Local energies for the five-state quantum Potts model on a triangle with a tail

The bonds ⟨ij⟩ are 1–2, 1–3, 2–3, 3–4. Each site has one of five colours. A bond with equal colours has energy J, and each change of one site's colour has amplitude −h. Enclose the lowest eigenvalue E₀ for
  (a) J = 3; h = 1
  (b) J = −2; h = 3

Bounds are rounded outwards (lower ones down, upper ones up). Percentages come from the rounded numbers as printed.

(a) No off-diagonal element is positive, so by Perron–Frobenius some ground state is nonnegative and has every symmetry. Up to the site permutation (1 2), and renaming the colours, the amplitudes (with their weights) are ψ₁ on AAAA (5), ψ₂ on AAAB (20), ψ₃ on AABA (20), ψ₄ on AABB (20), ψ₅ on AABC (60), ψ₆ on ABAA (40), ψ₇ on ABAB (40), ψ₈ on ABAC (120), ψ₉ on ABCA (120), ψ₁₀ on ABCC (60), ψ₁₁ on ABCD (120). The weight w counts the configurations that share an amplitude. H is symmetric for the squared norm Σ wψ², and ⟨H⟩ = Σ wψ(Hψ)/Σ wψ². On the amplitudes, H acts as
  (Hψ)₁ = 12ψ₁ − 4ψ₂ − 4ψ₃ − 8ψ₆
  (Hψ)₂ = −ψ₁ + 6ψ₂ − ψ₄ − 3ψ₅ − 2ψ₇ − 6ψ₈
  (Hψ)₃ = −ψ₁ − ψ₄ − 3ψ₅ − 2ψ₇ − 6ψ₉
  (Hψ)₄ = −ψ₂ − ψ₃ + 6ψ₄ − 6ψ₅ − 2ψ₆ − 6ψ₁₀
  (Hψ)₅ = −ψ₂ − ψ₃ − 2ψ₄ − ψ₅ − 2ψ₈ − 2ψ₉ − 4ψ₁₁
  (Hψ)₆ = −ψ₁ − ψ₄ + 3ψ₆ − 2ψ₇ − 3ψ₈ − 3ψ₉ − 3ψ₁₀
  (Hψ)₇ = −ψ₂ − ψ₃ − 2ψ₆ + 3ψ₇ − 6ψ₈ − 6ψ₉
  (Hψ)₈ = −ψ₂ − ψ₅ − ψ₆ − 2ψ₇ − 2ψ₈ − ψ₉ − ψ₁₀ − 4ψ₁₁
  (Hψ)₉ = −ψ₃ − ψ₅ − ψ₆ − 2ψ₇ − ψ₈ − 5ψ₉ − ψ₁₀ − 4ψ₁₁
  (Hψ)₁₀ = −2ψ₄ − 2ψ₆ − 2ψ₈ − 2ψ₉ − ψ₁₀ − 4ψ₁₁
  (Hψ)₁₁ = −2ψ₅ − 4ψ₈ − 4ψ₉ − 2ψ₁₀ − 4ψ₁₁
The row sums are −4, −7, −13, −10, −13, −10, −13, −13, −16, −13, −16, so E₀ ≥ −16 (Gershgorin).

For any positive ψ, the lowest level is a weighted average of the entry-by-entry ratios Hψ/ψ, as the overlap of ψ with that nonnegative ground state shows. So the least ratio is a lower bound (Barta), while ⟨H⟩ is an upper bound. ψ = (2, 3, 4, 3, 4, 3, 4, 4, 5, 4, 5) gives Hψ = (−28, −31, −55, −43, −55, −43, −55, −55, −72, −54, −72), with ratios of about −14, −10.33, −13.75, −14.33, −13.75, −14.33, −13.75, −13.75, −14.4, −13.5, −14.4. The least gives E₀ ≥ −72/5 = −14.4, and ⟨H⟩ = (−280 − 1860 − 4400 − 2580 − 13200 − 5160 − 8800 − 26400 − 43200 − 12960 − 43200)/(20 + 180 + 320 + 180 + 960 + 360 + 640 + 1920 + 3000 + 960 + 3000) = −8102/577 ≤ −14.0415.

ψ = (7, 8, 13, 10, 13, 10, 13, 13, 17, 13, 17) gives Hψ = (−80, −112, −184, −137, −182, −142, −182, −181, −241, −181, −240), with ratios of about −11.43, −14, −14.15, −13.7, −14, −14.2, −14, −13.92, −14.18, −13.92, −14.12. The least gives E₀ ≥ −71/5 = −14.2, and ⟨H⟩ = (−2800 − 17920 − 47840 − 27400 − 141960 − 56800 − 94640 − 282360 − 491640 − 141180 − 489600)/(245 + 1280 + 3380 + 2000 + 10140 + 4000 + 6760 + 20280 + 34680 + 10140 + 34680) ≤ −14.0623.

Hence −14.2 ≤ E₀ ≤ −14.0623, a gap of 0.98% of the trial energy's depth below the best unsymmetrized configuration (at 0). Numerically (uncertified) E₀ ≈ −14.0638, so the lower bound has 99% of the slack.

(b) Now
  (Hψ)₁ = −8ψ₁ − 12ψ₂ − 12ψ₃ − 24ψ₆
  (Hψ)₂ = −3ψ₁ − 15ψ₂ − 3ψ₄ − 9ψ₅ − 6ψ₇ − 18ψ₈
  (Hψ)₃ = −3ψ₁ − 11ψ₃ − 3ψ₄ − 9ψ₅ − 6ψ₇ − 18ψ₉
  (Hψ)₄ = −3ψ₂ − 3ψ₃ − 4ψ₄ − 18ψ₅ − 6ψ₆ − 18ψ₁₀
  (Hψ)₅ = −3ψ₂ − 3ψ₃ − 6ψ₄ − 14ψ₅ − 6ψ₈ − 6ψ₉ − 12ψ₁₁
  (Hψ)₆ = −3ψ₁ − 3ψ₄ − 13ψ₆ − 6ψ₇ − 9ψ₈ − 9ψ₉ − 9ψ₁₀
  (Hψ)₇ = −3ψ₂ − 3ψ₃ − 6ψ₆ − 2ψ₇ − 18ψ₈ − 18ψ₉
  (Hψ)₈ = −3ψ₂ − 3ψ₅ − 3ψ₆ − 6ψ₇ − 17ψ₈ − 3ψ₉ − 3ψ₁₀ − 12ψ₁₁
  (Hψ)₉ = −3ψ₃ − 3ψ₅ − 3ψ₆ − 6ψ₇ − 3ψ₈ − 15ψ₉ − 3ψ₁₀ − 12ψ₁₁
  (Hψ)₁₀ = −6ψ₄ − 6ψ₆ − 6ψ₈ − 6ψ₉ − 14ψ₁₀ − 12ψ₁₁
  (Hψ)₁₁ = −6ψ₅ − 12ψ₈ − 12ψ₉ − 6ψ₁₀ − 12ψ₁₁
The row sums are −56, −54, −50, −52, −50, −52, −50, −50, −48, −50, −48, so E₀ ≥ −56.

ψ = (6, 5, 4, 5, 4, 5, 4, 4, 4, 5, 4) gives Hψ = (−276, −240, −209, −239, −209, −239, −209, −209, −198, −226, −198), with ratios −46, −48, −52.25, −47.8, −52.25, −47.8, −52.25, −52.25, −49.5, −45.2, −49.5. The least gives E₀ ≥ −209/4 = −52.25, and ⟨H⟩ = (−8280 − 24000 − 16720 − 23900 − 50160 − 47800 − 33440 − 100320 − 95040 − 67800 − 95040)/(180 + 500 + 320 + 500 + 960 + 1000 + 640 + 1920 + 1920 + 1500 + 1920) ≤ −49.5158.

ψ = (18, 17, 14, 15, 14, 15, 14, 14, 13, 14, 13) gives Hψ = (−876, −816, −697, −747, −697, −747, −697, −697, −648, −694, −648), with ratios of about −48.67, −48, −49.79, −49.8, −49.79, −49.8, −49.79, −49.79, −49.85, −49.57, −49.85. The least gives E₀ ≥ −648/13 ≥ −49.8462, and ⟨H⟩ = (−78840 − 277440 − 195160 − 224100 − 585480 − 448200 − 390320 − 1170960 − 1010880 − 582960 − 1010880)/(1620 + 5780 + 3920 + 4500 + 11760 + 9000 + 7840 + 23520 + 20280 + 11760 + 20280) ≤ −49.6858.

Hence −49.8462 ≤ E₀ ≤ −49.6858, a gap of 0.38% of the trial energy's depth below the best unsymmetrized configuration (at −8). Numerically E₀ ≈ −49.6910, so the lower bound has 97% of the slack.